Energy bounds for the spin-½ transverse-field Ising chain with bonds from the substitution A → AB, B → BAAA

An infinite chain has spins Sₙ of length ½ (ħ = 1). A bond of type A adds −SˣₙSˣₙ₊₁ to H, and one of type B adds −0.75 SˣₙSˣₙ₊₁. Each site adds −0.25 Sᶻₙ. The letters are those of the infinite word that A → AB, B → BAAA generates. Bound the ground-state energy per site, e.

Bounds are rounded outwards (lower ones down, upper ones up). Gaps come from the printed bounds.

The word begins ABBAAABAAAABABABBAAAABAB. The letter counts transform by [[1, 3], [1, 1]], with leading eigenvalue 1 + √3, so A and B have frequencies (3 − √3)/2 and (−1 + √3)/2. Counting longer words in the substituted ones gives theirs likewise. Share each term equally among the windows of three spins that hold it. H is the sum of the windows' operators, so e is at least the mean of their lowest levels.

bonds | frequency | operator | lowest level
AA | (−1 + √3)/2 | −0.5 Sˣ₁Sˣ₂ − 0.5 Sˣ₂Sˣ₃ − (1/12) Sᶻ₁ − (1/12) Sᶻ₂ − (1/12) Sᶻ₃ | −0.2715
AB | 2 − √3 | −0.5 Sˣ₁Sˣ₂ − 0.375 Sˣ₂Sˣ₃ − (1/12) Sᶻ₁ − (1/12) Sᶻ₂ − (1/12) Sᶻ₃ | −0.2440
BA | 2 − √3 | −0.375 Sˣ₁Sˣ₂ − 0.5 Sˣ₂Sˣ₃ − (1/12) Sᶻ₁ − (1/12) Sᶻ₂ − (1/12) Sᶻ₃ | −0.2440
BB | (−5 + 3√3)/2 | −0.375 Sˣ₁Sˣ₂ − 0.375 Sˣ₂Sˣ₃ − (1/12) Sᶻ₁ − (1/12) Sᶻ₂ − (1/12) Sᶻ₃ | −0.2171

So e ≥ −0.2515.

From above, cut the chain into blocks in symmetrized ground states, so that cut bonds average to zero. For example, open blocks have ground energies −0.354 for A, −0.313 for B, −0.857 for AAA, −0.808 for AAB, −0.804 for ABA, −0.757 for ABB and −0.760 for BAB. Optimized cuts give e ≤ −0.171 for blocks of up to 2 spins, −0.201 for 4, −0.217 for 6, −0.222 for 8, −0.227 for 10, −0.230 for 12 and −0.232 for 14. With up to six, the main blocks are BAAAA (37% of the spins), ABABA (22%) and AAAA (18%). After 7 substitutions A and B become blocks of 896 and 1552 spins that tile the chain with the frequencies of A and B. On them, matrix-product states of bond dimension 16 have energies of at most −219.195 and −379.749, so the mean energy over the mean length gives e ≤ −0.24466.

In the optimized lower bounds below, each window may pass to the next any operator on their common spins, which can beat the shares printed above. A gap is the distance to −0.24466, as a fraction of |e| ≈ 0.24466.

spins | words | equal shares | gap | optimized | gap | time
3 | 4 | −0.2515 | 2.8% | −0.2490 | 1.8% | 0.1 s
4 | 7 | −0.2489 | 1.7% | −0.2463 | 0.67% | 0.4 s
5 | 11 | −0.2478 | 1.3% | −0.24536 | 0.29% | 0.9 s
6 | 15 | −0.2472 | 1.0% | −0.24504 | 0.16% | 8 s

Hence −0.24504 ≤ e ≤ −0.24466. The lower bound comes from the optimized windows of six spins in this table, by a separate certificate that is not printed.